Overlapping pair projectors on a graph of six sites and nine bonds

Each site has d states, and Pᵢⱼ projects two sites on the pair state (i,j) = Σₖ|kk⟩/√d. Enclose the lowest eigenvalue E₀ of
  (a) H = −3P₁₂ − 3P₂₃ − 3P₂₄ − 3P₂₅ − P₃₄ − P₃₅ − P₄₅ − P₄₆ − P₅₆, with d = 3
  (b) H = −2P₁₂ − 2P₂₃ − 2P₂₄ − 2P₂₅ − 3P₃₄ − 3P₃₅ − 3P₄₅ − 2P₄₆ − 2P₅₆, with d = 3
  (c) H = −4P₁₂ − 4P₂₃ − 4P₂₄ − 4P₂₅ − 3P₃₄ − 3P₃₅ − 3P₄₅ − 4P₄₆ − 4P₅₆, with d = 3

Bounds, including intermediate ones, are rounded outwards (lower ones down, upper ones up). Percentages come from the rounded numbers as printed.

(a) Giving each term its own lowest eigenvalue, E₀ ≥ −17. Two projectors that share a site obey PP′P = P/d², so their ranges overlap by 1/d. Divide each bond's coupling into weights w for its two ends. Around one site, Σ wP is then at most the top eigenvalue of the Gram matrix with diagonal w and other entries √(ww′)/d. That matrix is diagonal plus rank one, so a number λ, no less than any w, is at least that eigenvalue if Σ w/(dλ − (d − 1)w) ≤ 1. Split −H into the left sides of
  3P₁₂ + 3P₂₃ + (5/2)P₂₄ + (5/2)P₂₅ ≤ 5.53, as 3/10.59 + 3/10.59 + 2.5/11.59 + 2.5/11.59 ≤ 0.9980
  (1/2)P₂₄ + P₃₄ + (1/2)P₄₅ + P₄₆ ≤ 1.58, as 0.5/3.74 + 1/2.74 + 0.5/3.74 + 1/2.74 ≤ 0.9974
  (1/2)P₂₅ + P₃₅ + (1/2)P₄₅ + P₅₆ ≤ 1.58, as 0.5/3.74 + 1/2.74 + 0.5/3.74 + 1/2.74 ≤ 0.9974
So E₀ ≥ −8.69.

For an upper bound, take a + b + c with a = (1,2)(3,4)(5,6), b = (1,3)(2,4)(5,6), c = (1,2)(3,5)(4,6). Two such products, drawn together, form loops, and overlap by d^(loops − pairs). Pᵢⱼ multiplies that by 1 if i and j are an odd number of steps apart on a loop, by 1/d if an even number, and by 1/d² if on different loops. So
  ⟨a|H|a⟩ = −(5 + 12/9) = −19/3
  ⟨a|b⟩ = 1/3, ⟨a|H|b⟩ = −(1/3)(8 + 3/3 + 6/9) = −29/9
  ⟨a|c⟩ = 1/3, ⟨a|H|c⟩ = −(1/3)(7 + 1/3 + 9/9) = −25/9
  ⟨b|H|b⟩ = −(4 + 13/9) = −49/9
  ⟨b|c⟩ = 1/9, ⟨b|H|c⟩ = −(1/9)(13 + 4/3) = −43/27
  ⟨c|H|c⟩ = −(5 + 12/9) = −19/3
and ⟨H⟩ = [−19/3 + 2·(−29/9) + 2·(−25/9) − 49/9 + 2·(−43/27) − 19/3]/[1 + 2·(1/3) + 2·(1/3) + 1 + 2·(1/9) + 1] = −899/123 ≤ −7.3089.

Hence −8.69 ≤ E₀ ≤ −7.3089, a gap of 25% of the trial energy's depth below the spectrum's mean (at −17/9). Numerically (uncertified) E₀ ≈ −8.4385, so the upper bound has 82% of the slack.

(b) Term by term, E₀ ≥ −21. Split −H into the left sides of
  2P₁₂ + (3/2)P₂₃ + P₂₄ + P₂₅ ≤ 2.88, as 2/4.64 + 1.5/5.64 + 1/6.64 + 1/6.64 ≤ 0.9982
  (1/2)P₂₃ + P₃₄ + P₃₅ ≤ 1.46, as 0.5/3.38 + 1/2.38 + 1/2.38 ≤ 0.9883
  P₂₄ + 2P₃₄ + (3/2)P₄₅ + 2P₄₆ ≤ 3.35, as 1/8.05 + 2/6.05 + 1.5/7.05 + 2/6.05 ≤ 0.9982
  P₂₅ + 2P₃₅ + (3/2)P₄₅ + 2P₅₆ ≤ 3.35, as 1/8.05 + 2/6.05 + 1.5/7.05 + 2/6.05 ≤ 0.9982
So E₀ ≥ −11.04.

For an upper bound, take 2a + 2b + c with a = (1,2)(3,4)(5,6), b = (1,2)(3,5)(4,6), c = (1,2)(3,6)(4,5). So
  ⟨a|H|a⟩ = −(7 + 14/9) = −77/9
  ⟨a|b⟩ = 1/3, ⟨a|H|b⟩ = −(1/3)(12 + 3/3 + 6/9) = −41/9
  ⟨a|c⟩ = 1/3, ⟨a|H|c⟩ = −(1/3)(10 + 5/3 + 6/9) = −37/9
  ⟨b|H|b⟩ = −(7 + 14/9) = −77/9
  ⟨b|c⟩ = 1/3, ⟨b|H|c⟩ = −(1/3)(10 + 5/3 + 6/9) = −37/9
  ⟨c|H|c⟩ = −(5 + 16/9) = −61/9
and ⟨H⟩ = [4·(−77/9) + 8·(−41/9) + 4·(−37/9) + 4·(−77/9) + 4·(−37/9) − 61/9]/[4 + 8·(1/3) + 4·(1/3) + 4 + 4·(1/3) + 1] = −1301/129 ≤ −10.0852.

Hence −11.04 ≤ E₀ ≤ −10.0852, a gap of 12% of the trial energy's depth below the spectrum's mean (at −7/3). Numerically E₀ ≈ −10.6845, so the upper bound has 63% of the slack.

(c) Term by term, E₀ ≥ −33. Split −H into the left sides of
  4P₁₂ + (7/2)P₂₃ + (5/2)P₂₄ + (5/2)P₂₅ ≤ 6.39, as 4/11.17 + 3.5/12.17 + 2.5/14.17 + 2.5/14.17 ≤ 0.9986
  (1/2)P₂₃ + (1/2)P₃₄ + (1/2)P₃₅ ≤ 5/6, as 0.5/1.5 + 0.5/1.5 + 0.5/1.5 = 1
  (3/2)P₂₄ + (5/2)P₃₄ + (3/2)P₄₅ + 3P₄₆ ≤ 4.45, as 1.5/10.35 + 2.5/8.35 + 1.5/10.35 + 3/7.35 ≤ 0.9975
  (3/2)P₂₅ + (5/2)P₃₅ + (3/2)P₄₅ + 3P₅₆ ≤ 4.45, as 1.5/10.35 + 2.5/8.35 + 1.5/10.35 + 3/7.35 ≤ 0.9975
  P₄₆ + P₅₆ ≤ 4/3, as 1/2 + 1/2 = 1
So E₀ ≥ −5237/300 ≥ −17.4567.

For an upper bound, take 2a + 2b + c with a = (1,2)(3,4)(5,6), b = (1,2)(3,5)(4,6), c = (1,3)(2,4)(5,6). So
  ⟨a|H|a⟩ = −(11 + 22/9) = −121/9
  ⟨a|b⟩ = 1/3, ⟨a|H|b⟩ = −(1/3)(18 + 3/3 + 12/9) = −61/9
  ⟨a|c⟩ = 1/3, ⟨a|H|c⟩ = −(1/3)(15 + 4/3 + 14/9) = −161/27
  ⟨b|H|b⟩ = −(11 + 22/9) = −121/9
  ⟨b|c⟩ = 1/9, ⟨b|H|c⟩ = −(1/9)(26 + 7/3) = −85/27
  ⟨c|H|c⟩ = −(8 + 25/9) = −97/9
and ⟨H⟩ = [4·(−121/9) + 8·(−61/9) + 4·(−161/27) + 4·(−121/9) + 4·(−85/27) − 97/9]/[4 + 8·(1/3) + 4·(1/3) + 4 + 4·(1/9) + 1] = −171/11 ≤ −15.5454.

Hence −17.4567 ≤ E₀ ≤ −15.5454, a gap of 16% of the trial energy's depth below the spectrum's mean (at −11/3). Numerically E₀ ≈ −16.7831, so the upper bound has 65% of the slack.